Building the Kantorovich potential of four electrons on 12 sites of a triangular lattice

A finite lattice model has four electrons, at most one per site. Along two unit vectors at 60°, the sites are A (2,0), B (0,1), C (1,1), D (2,1), E (3,1), F (4,1), G (0,2), H (1,2), J (2,2), K (0,3), L (1,3), M (0,4):

     A
  B C D E F
   G H J
    K L
     M

The Coulomb pair energy 36/r is rounded to w = 36, 21, 18, 14, 12, 10, 10, 9 at squared distances r² = 1, 3, 4, 7, 9, 12, 13, 16. The mean occupations are ρ = A 0.1, B 0.2, C 0.1, D 0.6, E 0.3, F 0.4, G 0.5, H 0.4, J 0.4, K 0.3, L 0.5, M 0.2. A plan is a mixture of configurations (lists of occupied sites) with these means, and V is the least mean repulsion of any plan. No quantum state with these occupations has less.

The pair energies are
   B  C  D  E  F  G  H  J  K  L  M
A 21 36 36 21 14 18 21 18 14 14 10
B    36 18 12  9 36 21 14 18 14 12
C       36 18 12 36 36 21 21 18 14
D          36 18 21 36 36 18 21 14
E             36 14 21 36 14 18 12
F                10 14 21 10 14 10
G                   36 18 36 21 18
H                      36 36 36 21
J                         21 36 18
K                            36 36
L                               36

Given any potential u on the sites, call a configuration's repulsion minus its sum of u its net energy. If c is the lowest of the 495 net energies, averaging gives V ≥ c + Σ u_i ρ_i. Start from the Fermi–Amaldi potential, 3/4 of Σ_{j≠i} w_ij ρ_j, rounded: u = A 59, B 53, C 76, D 65, E 66, F 43, G 60, H 82, J 74, K 69, L 65, M 56. The lowest are BEHM, CEHM, with c = 99 − 53 − 66 − 82 − 56 = −158, so V ≥ −158 + 256.9 = 98.9.

If every lowest configuration has at most k electrons in a set S, but ρ(S) > k, raising u on S by δ gains δ(ρ(S) − k), until a fuller configuration ties. Each step scans many sets for an S with a large gain. It lists the configurations that are lowest, then one that ties with them soonest and its present net energy.
1. S = DEFGHJL has ρ = 3.1 but gets 2 from BEHM, CEHM. AEGL has 3 there, at 106 − 59 − 66 − 60 − 65 = −144, so δ = 14. Now u = (59, 53, 76, 79, 80, 57, 74, 96, 88, 69, 79, 56), c = −186, V ≥ 114.3.
2. S = DHJKLM has ρ = 2.4 but gets at most 2 from AEGL, BEHL, BEHM, CEHM. FHJM has 3 there, at 120 − 57 − 96 − 88 − 56 = −177, so δ = 9. Now u = (59, 53, 76, 88, 80, 57, 74, 105, 97, 78, 88, 65), c = −204, V ≥ 117.9.
3. S = ABDGJK has ρ = 2.1 but gets at most 1 from BEHL, BEHM, CEHM, FHJM. AHJM has 2 there, at 124 − 59 − 105 − 97 − 65 = −202, so δ = 2. Now u = (61, 55, 76, 90, 80, 57, 76, 105, 99, 80, 88, 65), c = −206, V ≥ 120.1.
4. S = ABCDGHK has ρ = 2.2 but gets at most 2 from AHJM, BEHL, BEHM, CFJK, DFGL, FHJM. DFHK has 3 there, at 132 − 90 − 57 − 105 − 80 = −200, so δ = 6. Now u = (67, 61, 82, 96, 80, 57, 82, 111, 99, 86, 88, 65), c = −218, V ≥ 121.3.
5. S = DEJ has ρ = 1.3 but gets 1 from AHJM, BEHL, BEHM, CFJK, DFGL, DFHK. BDJK has 2 there, at 125 − 61 − 96 − 99 − 86 = −217, so δ = 1. Now u = (67, 61, 82, 97, 81, 57, 82, 111, 100, 86, 88, 65), c = −219, V ≥ 121.6.
6. S = ACDEGHJKL has ρ = 3.2 but gets at most 3 from AHJM, BDJK, BEHL, BEHM, CFJK, DFGL, DFHK, DGJM. AEHK has 4 there, at 127 − 67 − 81 − 111 − 86 = −218, so δ = 1. Now u = (68, 61, 83, 98, 82, 57, 83, 112, 101, 87, 89, 65), c = −222, V ≥ 121.8.

The lowest configurations can now be mixed into ρ, and such a plan attains the bound:
probability | configuration | repulsion | sum of u
0.3 | DFGL | 18 + 21 + 21 + 10 + 14 + 21 = 105 | 327
0.2 | BEHL | 12 + 21 + 14 + 21 + 18 + 36 = 122 | 344
0.2 | DGJM | 21 + 36 + 14 + 18 + 18 + 18 = 125 | 347
0.1 | AHJK | 21 + 18 + 14 + 36 + 36 + 21 = 146 | 368
0.1 | CEJK | 18 + 21 + 21 + 36 + 14 + 21 = 131 | 353
0.1 | DFHK | 18 + 36 + 18 + 14 + 10 + 36 = 132 | 354
Hence V = 0.3·105 + 0.2·122 + 0.2·125 + 0.1·146 + 0.1·131 + 0.1·132 = 121.8, which is 49.33 below the mean field, Σ_{i<j} w_ij ρ_i ρ_j = 171.13. Relative to that 49.33, the gap was 46% initially, 15% after step 1, 3.4% after step 3 and 0.41% after step 5.

Other starting points would have given:
trial potential | u, rounded | lowest | V ≥ | gap
zero | 0, 0, 0, 0, 0, 0, 0, 0, 0, 0, 0, 0 | ABFM | 76 | 93%
the Hartree potential Σ_{j≠i} w_ij ρ_j | 79, 71, 102, 87, 88, 57, 80, 109, 99, 92, 87, 74 | CEHM | 91.8 | 61%
the potential of ρ less the one unit of charge nearest the site (its own first) | 50, 45, 69, 72, 63, 40, 62, 87, 77, 67, 69, 45 | CFJK | 112.2 | 19%